Band bottom of a body-centred tetragonal array of quantum dots with space group I4₁/amd

A particle in the infinite continuum has H = −∇²/(4π²) + V. The cell is spanned by perpendicular vectors of lengths 1, 1 and 1.5, with the extra translation (1/2, 1/2, 1/2). With centres in fractional coordinates, V = −4 in balls of radius 0.26 centred at (0, 1/4, 0.1), (0, 1/4, 0.65), (0, 3/4, 0.35) and (0, 3/4, 0.9); and V = 0 elsewhere. Bound its least energy E₀.

Bounds are rounded outwards (lower ones down, upper ones up), and each term in a sum's upper bound is rounded up. Percentage widths come from the printed numbers.

The balls fill f = 8×(4π/3)×0.26³/1.5 ≈ 0.392652 of the cell. So ⟨V⟩ ≈ −1.57061, its variance is σ² ≈ 3.81562, and −4 ≤ E₀ ≤ −1.570. Wave vectors are listed in the reciprocal basis, so exp(2πi G·r) is periodic for integers G = (h, j, l) with h + j + l even, and |G|² = h² + j² + (4/9)l². The ground state is periodic, and every wave but the constant has kinetic energy t = |G|² ≥ 13/9. Temple's bound fails, since 13/9 − 4 doesn't exceed ⟨V⟩. Capping all those t at 13/9 lowers H to 13/9 + V minus 13/9 times the projector on the constant. So E is a lower bound if 13/9 + V − E is positive, with harmonic mean at least 13/9. At E = −3.253 that mean is 1/(0.392652/(13/9 − 0.747) + 0.607348/(13/9 + 3.253)) ≈ 1.4445.

The Fourier coefficients are V(G) = V f F S, where F = 3(sin x − x cos x)/x³ at x = 2π|G| × radius, and S is the mean of exp(−2πi G·r) over the centres. Let w sum |V(G)|² over a set of equivalent G, so that by Parseval the w total σ². Among the first shells, it vanishes for (0, 0, 2), (1, 1, 0) and (2, 0, 2). Off the constant, H ≥ t − 4, so by the Schur complement any E below −23/9 with Σ w/(t − 4 − E) ≤ ⟨V⟩ − E is a lower bound. Try E = −2.923, with F and w calculated from unrounded values:

G | count | t | x | F | S | w | w/(t − 1.077) ≤
(1, 0, 1) | 8 | 13/9 | 1.96 | 0.664 | 0.111 | 0.10645 | 0.2898
(1, 1, 2) | 8 | 34/9 | 3.18 | 0.294 | −0.951 | 1.54546 | 0.5723
(2, 0, 0) | 4 | 4 | 3.27 | 0.268 | 1 | 0.708888 | 0.2426
(1, 0, 3) | 8 | 5 | 3.65 | 0.166 | 0.321 | 0.056010 | 0.0143
(2, 1, 1) | 16 | 49/9 | 3.81 | 0.128 | 0.111 | 0.0079329 | 0.0019

The remaining 1.3909, or 36% of σ², has t ≥ 64/9 and adds at most 0.2306. The total, 1.3515, is under ⟨V⟩ − E ≥ 1.3523, so E₀ ≥ −2.923, which beats −3.253.

In real space, cut out a ball of radius 0.291 around each dot, with a free (Neumann) wall, which can only lower the energy. These don't overlap, and H ≥ 0 between them. At E = −3.044 the radial solution sin(qr)/r has q ≈ 6.143, no node, and u′/u ≈ −4.01 at r = 0.26. The outer solution, with decay rate 10.962 and no slope at the wall, has the lower value −4.02 there. Joined, they make a positive u with Hu ≥ Eu, so E₀ ≥ −3.044, which is no better than −2.923.

Now keep all waves below t = Λ, and write [g] for a function's matrix in them. Schur's bound subtracts ([V²] − [V]²)/(Λ − 4 − E) from [V]. Capping the kinetic energy at Λ replaces [V] by [1/(Λ + V − E)]⁻¹ − Λ + E, since a positive g is at least [1/g]⁻¹. Either way, E is a lower bound if t plus that matrix has no eigenvalue below E.

waves | Λ | Ritz (upper) | Schur | capped | width/(⟨V⟩ − E₀) | time
1 | 13/9 | −1.57 | −4.08 | −3.26 | 221% | 5 ms
15 | 34/9 | −1.62 | −3.01 | −2.58 | 126% | 6 ms
59 | 64/9 | −2.29 | −2.49 | −2.44 | 20% | 11 ms
153 | 121/9 | −2.315 | −2.388 | −2.375 | 7.9% | 37 ms
379 | 229/9 | −2.329 | −2.354 | −2.352 | 3.0% | 0.3 s
975 | 421/9 | −2.3340 | −2.3434 | −2.3430 | 1.2% | 2.3 s

So −2.3430 ≤ E₀ ≤ −2.3340. The table's percentages take ⟨V⟩ − E₀ as 0.76339. From 153 waves on, the width falls about as Λ^−1.5. The Ritz state has kinetic energy 0.68, and 75% of its weight in the balls, which fill 39%.

Second-order perturbation theory has Σw/t ≈ 0.073696 + 0.409092 + 0.177222 + 0.011202 + 0.001457, plus at most 0.1956. Its energy, in [−2.439, −2.243], isn't placed on either side of E₀ by these bounds.

At other strengths:

V scaled by | ⟨V⟩ | capped, one wave | E₀ from 379 waves
−1 | 1.571 | 0.454 | [1.002, 1.027]
0.25 | −0.393 | −0.563 | [−0.4417, −0.4397]
1 | −1.571 | −3.253 | [−2.352, −2.329]
4 | −6.282 | −15.155 | [−13.36, −13.25]